Four neutrons in the 0h11/2 shell with a hexadecapole force: bounds on the lowest I = 5 level

Four neutrons occupy one j = 11/2 orbit, a finite basis of 12 states. In MeV,
H = −n₀ − 0.27 n₂ + 0.43 n₄ + 0.09 n₆ − 0.4 n₈ + 0.48 n₁₀,
where n_J counts the pairs of angular momentum J = 0, 2, …, 10. The pair energies are those of a pure hexadecapole–hexadecapole attraction, rounded. Bound E, the lowest of the two levels with total spin I = 5.

Bounds are rounded outwards (lower ones down, upper ones up). Gaps and percentages come from the printed numbers.

⟨H⟩ depends only on the mean n_J ≥ 0, so minimizing it under any conditions that every state obeys bounds E from below. There are 4·3/2 = 6 pairs, so E ≥ 6·(−1) = −6. Written as a sum over pairs, I² fixes X = 6 n₂ + 20 n₄ + 42 n₆ + 72 n₈ + 110 n₁₀ at I(I + 1) + 4·2·j(j + 1) = 30 + 286 = 316. These sum rules give −3.37, at n₀ = 29/18 and n₈ = 79/18.

The square of the rank-k multipole operator (k = 2, …, 11) can't be negative. Recoupled into pairs, it is G_k = 4 + 2 Σ R_k(J) n_J ≥ 0, with R_k(J) = −12{11/2 11/2 J; 11/2 11/2 k} (a 6j symbol). With v particles unpaired (the seniority), the quasi-spin Casimir gives n₀ = (4 − v)(10 − v)/24. Only v = 4 occurs here, so n₀ = 0.

Of these 11 inequalities the minimum violates two. Each step imposes the violated one that raises the bound most.
1. Imposing n₀ ≤ 0 gives E ≥ −2.18, at n₂ = 58/33 and n₈ = 140/33. In its place, G₇ (which was −2.7) would give −2.72.
Now all 11 hold. The linear program's multipliers give a certificate, in which no term after the first is negative in this sector. Using Σ n_J = 6,
H = −3583/1650 + (2401/3300) n₄ + (237/550) n₆ + (3151/3300) n₁₀ + (204/275) (−n₀) − (13/6600) (X − 316) ≥ −3583/1650.
Leaving out one group at a time, the linear program falls to −2.72 without seniority, and can spare the even-rank G_k or the odd-rank G_k.

Trial states in this sector bound E from above. One of greatest G₂, with n_J ≈ 0, 0.90, 1.52, 0.65, 1.81, 1.11, gives E ≤ 0.28. The best I = 5 vector in 23 determinants (30 ms), with n_J ≈ 0, 0.71, 0.69, 2.19, 1.55, 0.85, gives E ≤ 0.09. The best vector's excess of 2.27 MeV over −2.18 comes from the certificate's terms (multiplier times value in the unrounded state), led by (237/550)·2.19 for n₆ (42%), (3151/3300)·0.855 for n₁₀ (36%) and (2401/3300)·0.687 for n₄ (22%).

For O of the form a†a†a† (T1) or a†a†a (T2), the three-body terms of O†O + OO† ≥ 0 cancel, which leaves 28 matrix conditions on the n_J, of size ≤ 6. Step 1 violates ten, above all T2 at rank 9/2. That one implies 227 n₀ − 29 n₂ + 130 n₄ + 124 n₆ − 22 n₈ + 10 n₁₀ ≥ 0, where step 1 has −144, and this cut alone gives −1.76. With all 28, a minimum (uncertified) has n_J ≈ 0, 0.94, 0.78, 0.43, 3.84, 0.00.
conditions | E ≥ | gap | time
sum rules | −3.37 | 234% | <1 ms
linear program | −2.18 | 153% | 1 ms
+ T1 | −2.18 | 153% | 20 ms
+ T2 | −1.42 | 102% | 60 ms
Gaps to the upper bound are shares of the 1.48 MeV spread of the pair energies. So −1.42 ≤ E ≤ 0.09 MeV, with the lower bound from the T2 row, whose own certificate isn't printed.

Nearby spins have these numbers of levels, two lower bounds and upper bound.
I | levels | linear program | + T1, T2 | E ≤
0 | 2 | −2.84 | −2.50 | −2.26
2 | 3 | −2.62 | −2.40 | −1.22
3 | 1 | −2.14 | −1.42 | 0.62
4 | 4 | −2.65 | −2.41 | −1.41
5 | 2 | −2.18 | −1.42 | 0.09
6 | 4 | −2.67 | −2.32 | −0.89
7 | 2 | −2.23 | −1.29 | −0.34
8 | 4 | −2.54 | −1.94 | −1.30
The ground state lies at or below −2.26. Run on all 15 possible spins, listed or not, the linear program leaves I = 0, 2, 4, 6, 8 or 9 for it, the least bound among the rest being −2.23 at I = 7. Adding T1 and T2 leaves I = 0, 2, 4 or 6, the least bound among the rest being −2.22 at I = 10, where only the linear program was run.